Diffusion coefficient of a lattice gas whose particles have two internal states

Each site of an infinite chain is empty (0) or holds one particle, in state X or Y. Strings of adjacent sites change at these rates, which add where two rules make the same change:
X0 ⇌ 0X: 1 both ways
X0 ⇌ Y0: 1/4 forward, 1/8 back
0X ⇌ 0Y: 1/4 forward, 1/8 back
In equilibrium the sites are independent, and 0, X, Y have probabilities 1/4, 1/4, 1/2. Particles are conserved, so there is no gap: if nothing else is conserved, hydrodynamics predicts that a wave of small wave number k relaxes at the rate Dk². Bound the Green–Kubo coefficient D.

Bounds are rounded outwards (lower ones down, upper ones up). Percentages come from the printed bounds, and the one after “at least” is rounded down.

The density is 3/4, and the particle number's variance per site is χ = 3/16. By the Varadhan–Spohn formula, Dχ is the infimum of ΣPc(d + δG)². The sum is over the forward moves, of probability P, rate c and particle displacement d, and δG is the change in any weighted count G of local patterns. G = 0 gives Dχ ≤ (1/16) = 1/16, so D ≤ 1/3.

Upper bounds. Let N count a pattern, with * for any site. Scaling one count optimally removes b²/A, where b = ΣPc·d·δG and A = ΣPc·δG². For G = N(XY) − N(YX), the flux Pc splits by (d, δG), apart from (0, 0), as (0, −1): 3/256, (0, 1): 3/256, (1, 0): 1/64, (1, 1): 1/32, (1, 2): 1/64. The distinct gains from a pattern of up to 3 sites that contains no 0, alone or less its mirror image:
G | b | A | D ≤
N(XY) | 1/32 | 11/256 | 0.2122
N(XXY) | 1/128 | 11/1024 | 0.3031
N(XYY) | 1/64 | 11/512 | 0.2728
N(XY) − N(YX) | 1/16 | 15/128 | 0.1556
N(XXY) − N(YXX) | 1/64 | 3/128 | 0.2778
N(XYY) − N(YYX) | 1/32 | 13/256 | 0.2308
Together, N(XY) − N(YX), N(X*Y) − N(Y*X) and N(XYY) − N(YYX) have A = [[120,−32,60], [−32,76,3], [60,3,52]]/1024 and b = (1/16, 0, 1/32). The weights −A⁻¹b = (−0.767, −0.334, 0.289) remove b·A⁻¹b, and give D ≤ 0.1259.

Lower bounds. Take other reversible rates a, of either sign, on the same moves, such that forward minus backward rates in a window equal h(window less its last site) − h(window less its first). Then ΣPa·δG = 0 for every G, and Cauchy–Schwarz gives Dχ ≥ (ΣPad)²/Σ(Pa²/c).
With each rule padded to 2 sites, take a = 3 for X0→0X (c = 1), −2 for X0→Y0 (c = 1/4), 2 for 0X→0Y (c = 1/4). Here c counts only the rules as padded. Then h = [X] + [Y], where brackets test a pattern. So Dχ ≥ (3/16)²/(41/16), and D ≥ 3/41.
With each rule padded to 4 sites, take a = 30 for 0X00→00X0 (c = 1), 21 for 0X0X→00XX (c = 1), 21 for 0X0Y→00XY (c = 1), 21 for XX00→X0X0 (c = 1), 12 for XX0X→X0XX (c = 1), 12 for XX0Y→X0XY (c = 1), 21 for YX00→Y0X0 (c = 1), 12 for YX0X→Y0XX (c = 1), 12 for YX0Y→Y0XY (c = 1), −4 for 0X00→0Y00 (c = 1/4), 2 for 0X0X→0Y0X (c = 1/4), 2 for 0X0Y→0Y0Y (c = 1/4), −14 for XX00→XY00 (c = 1/4), −8 for XX0X→XY0X (c = 1/4), −8 for XX0Y→XY0Y (c = 1/4), −14 for YX00→YY00 (c = 1/4), −8 for YX0X→YY0X (c = 1/4), −8 for YX0Y→YY0Y (c = 1/4), 4 for 00X0→00Y0 (c = 1/4), 14 for 00XX→00YX (c = 1/4), 14 for 00XY→00YY (c = 1/4), −2 for X0X0→X0Y0 (c = 1/4), 8 for X0XX→X0YX (c = 1/4), 8 for X0XY→X0YY (c = 1/4), −2 for Y0X0→Y0Y0 (c = 1/4), 8 for Y0XX→Y0YX (c = 1/4), 8 for Y0XY→Y0YY (c = 1/4). Here c counts only the rules as padded. Then h = 26[*X*] − 19[*XX] − 19[*XY] + 2[*Y*] + 5[*YX] + 5[*YY] + 3[X*X] + 3[X*Y] − 19[XX*] + 16[XXX] + 16[XXY] + 5[XY*] − 8[XYX] − 8[XYY] + 3[Y*X] + 3[Y*Y] − 19[YX*] + 16[YXX] + 16[YXY] + 5[YY*] − 8[YYX] − 8[YYY]. So Dχ ≥ (33/32)²/(7189/128), and D ≥ 0.1009.

Optimizing over all patterns, or all such rates, within a window:
sites | independent choices of a | D ≥ | D ≤ | seconds
2 | 1 | 0.07317 | 0.1556 | <0.01
3 | 1 | 0.07317 | 0.1257 | <0.01
4 | 4 | 0.1010 | 0.1179 | 0.03
5 | 8 | 0.1014 | 0.1155 | 0.4
6 | 29 | 0.1082 | – | 0.5

So 0.1082 ≤ D ≤ 0.1155, a width of 6.3% of the upper bound. The uncorrelated estimate G = 0 is too high by at least 188%. With the same rates at other densities (a on 5 sites, G on 4):
density | bound from G = 0 | D ≥ | D ≤
1/4 | 0.3334 | 0.2116 | 0.2359
1/2 | 0.3334 | 0.1437 | 0.1672
9/10 | 0.3334 | 0.08323 | 0.09478
27/28 | 0.3334 | 0.07660 | 0.08593